How much charge puts KF²⁷⁺'s 1sσ level at −312.5?

An electron in ℝ³ has H = −½Δ − λ(19/r_A + 9/r_B) in atomic units, with A and B fixed 0.06 apart. 1sσ is the lowest level with axial angular momentum 0. We enclose the coupling λ at which its energy is −312.5.

Bounds are rounded outwards (lower ones down, upper ones up), and the denominator ⟨P·WP⟩ is rounded down. Gaps come from the printed bounds.

Put ξ = (r_A+r_B)/0.06, η = (r_B−r_A)/0.06 and ψ = e^(−0.75ξ)P(ξ,η). Times 2r_Ar_B, the equation becomes LP = λWP, with W = 1.68ξ + 0.6η ≥ 1.08 and
LP = −(ξ²−1)(P_ξξ − 1.5P_ξ) − 2ξ(P_ξ − 0.75P) − (1−η²)(P_ηη − 0.5625P) + 2ηP_η.
L is symmetric for the weight e^(−1.5ξ), under which ξ and η are independent, with ⟨ξ⟩ = 5/3, ⟨ξ²⟩ = 29/9, ⟨ξ³⟩ = 67/9, ⟨ξ⁴⟩ = 563/27, ⟨η²⟩ = 1/3, ⟨η⁴⟩ = 1/5, ⟨η⁶⟩ = 1/7 and ⟨η⁸⟩ = 1/9.

λ is the lowest eigenvalue of this problem, and Temple's bound needs a floor ρ under the second. The values of 1/λ are the eigenvalues of the attraction relative to −½Δ + 312.5. For one charge Z they are (1/25)Z times 1 (once), 1/2, 1/3, …, from hydrogen's levels at m = 0. By Weyl's inequality, the sum's second is at most A's second plus B's first. So 1/λ₂ ≤ (19/25)(1/2) + (9/25)(1), and ρ = 50/37 will do. Adding the two top ones already gives λ ≥ 25/28.

L acts as
L(1) = 0.5625 + 1.5ξ − 0.5625η²,
L(η) = 2.5625η + 1.5ξη − 0.5625η³,
L(η²) = −2 + 6.5625η² + 1.5ξη² − 0.5625η⁴,
L(ξ) = −1.5 − 1.4375ξ + 3ξ² − 0.5625ξη²,
so P = 24 + ξ + 8η + 3η² has LP = 6 + 34.5625ξ + 20.5η + 3ξ² + 12ξη + 6.1875η² + 3.9375ξη² − 4.5η³ − 1.6875η⁴ and WP = 40.32ξ + 14.4η + 1.68ξ² + 14.04ξη + 4.8η² + 5.04ξη² + 1.8η³.
Then ⟨P·LP⟩/⟨P·WP⟩ ≈ 2184.203/2183.040, the mean, is between 1.00053 and 1.00054, so λ ≤ 1.00054. The residual f = LP − WP is
6 − 5.7575ξ + 6.1η + 1.32ξ² − 2.04ξη + 1.3875η² − 1.1025ξη² − 6.3η³ − 1.6875η⁴.
Averaged over η, f² is about 40.234 − 78.175ξ + 55.181ξ² − 16.170ξ³ + 1.7424ξ⁴, and its exact coefficients give ⟨f²⟩ ≤ 3.71. The variance is at most ⟨f²/W⟩/⟨P·WP⟩, and W ≥ 1.08 puts that under 3.71/(1.08×2183.040) ≤ 0.00158. Temple's bound, mean − variance/(ρ − mean), is λ ≥ 1.00053 − 0.00158/(50/37 − 1.00054) ≥ 0.9960.

Goerisch's device recovers what W ≥ 1.08 wastes: for any polynomial w, ⟨f²/W⟩ ≤ 2⟨fw⟩ − ⟨Ww²⟩ + ⟨(f−Ww)²⟩/1.08. From 3.44 at w = 0, the best w of degrees (0,1) in ξ and η gives 2.74 (λ ≥ 0.99695), (1,2) gives 2.04 (λ ≥ 0.99786), (1,4) gives 1.64 (λ ≥ 0.99838), (2,6) gives 1.13 (λ ≥ 0.99905) and (4,8) gives 0.970 (λ ≥ 0.99926).

At w = 0, dropping any term but the 24 from 24 + ξ + 8η + 3η² leaves [0.88, 1.03] without 8η, [0.956, 1.004] without 3η² and [0.986, 1.002] without ξ.

Lehmann's method maximizes Temple's bound over all P of given degrees in ξ and η, still with ρ = 50/37. The small w has the same degrees as P, and the large w, which the gap refers to, one more in ξ and two more in η. Each row raises whichever degree turns out to help more.
degrees | λ ≥ (small w) | λ ≥ (large w) | λ ≤ | gap/λ | time
(0,0) | 0.860 | 0.947 | 1.027 | 8.0% | 2 ms
(0,1) | 0.952 | 0.979 | 1.005 | 2.6% | 3 ms
(0,2) | 0.9893 | 0.9956 | 1.0014 | 0.58% | 4 ms
(1,2) | 0.9980 | 0.9992 | 1.0004 | 0.12% | 10 ms
(1,3) | 0.99910 | 0.99969 | 1.00032 | 0.063% | 20 ms
(2,3) | 1.00001 | 1.00013 | 1.00027 | 0.014% | 40 ms
(3,3) | 1.000176 | 1.000215 | 1.000256 | 0.0041% | 60 ms
(4,3) | 1.000210 | 1.000233 | 1.000255 | 0.0022% | 0.1 s
(4,4) | 1.0002419 | 1.0002472 | 1.0002537 | 0.00065% | 0.2 s

By scaling, charges 19 and 9 at the distance 0.06λ have the energy (−312.5)/λ². By the virial theorem, distance times energy falls as they part, so KF²⁷⁺ at 0.06 has 1sσ above (−312.5)/1.000247 ≥ −312.5.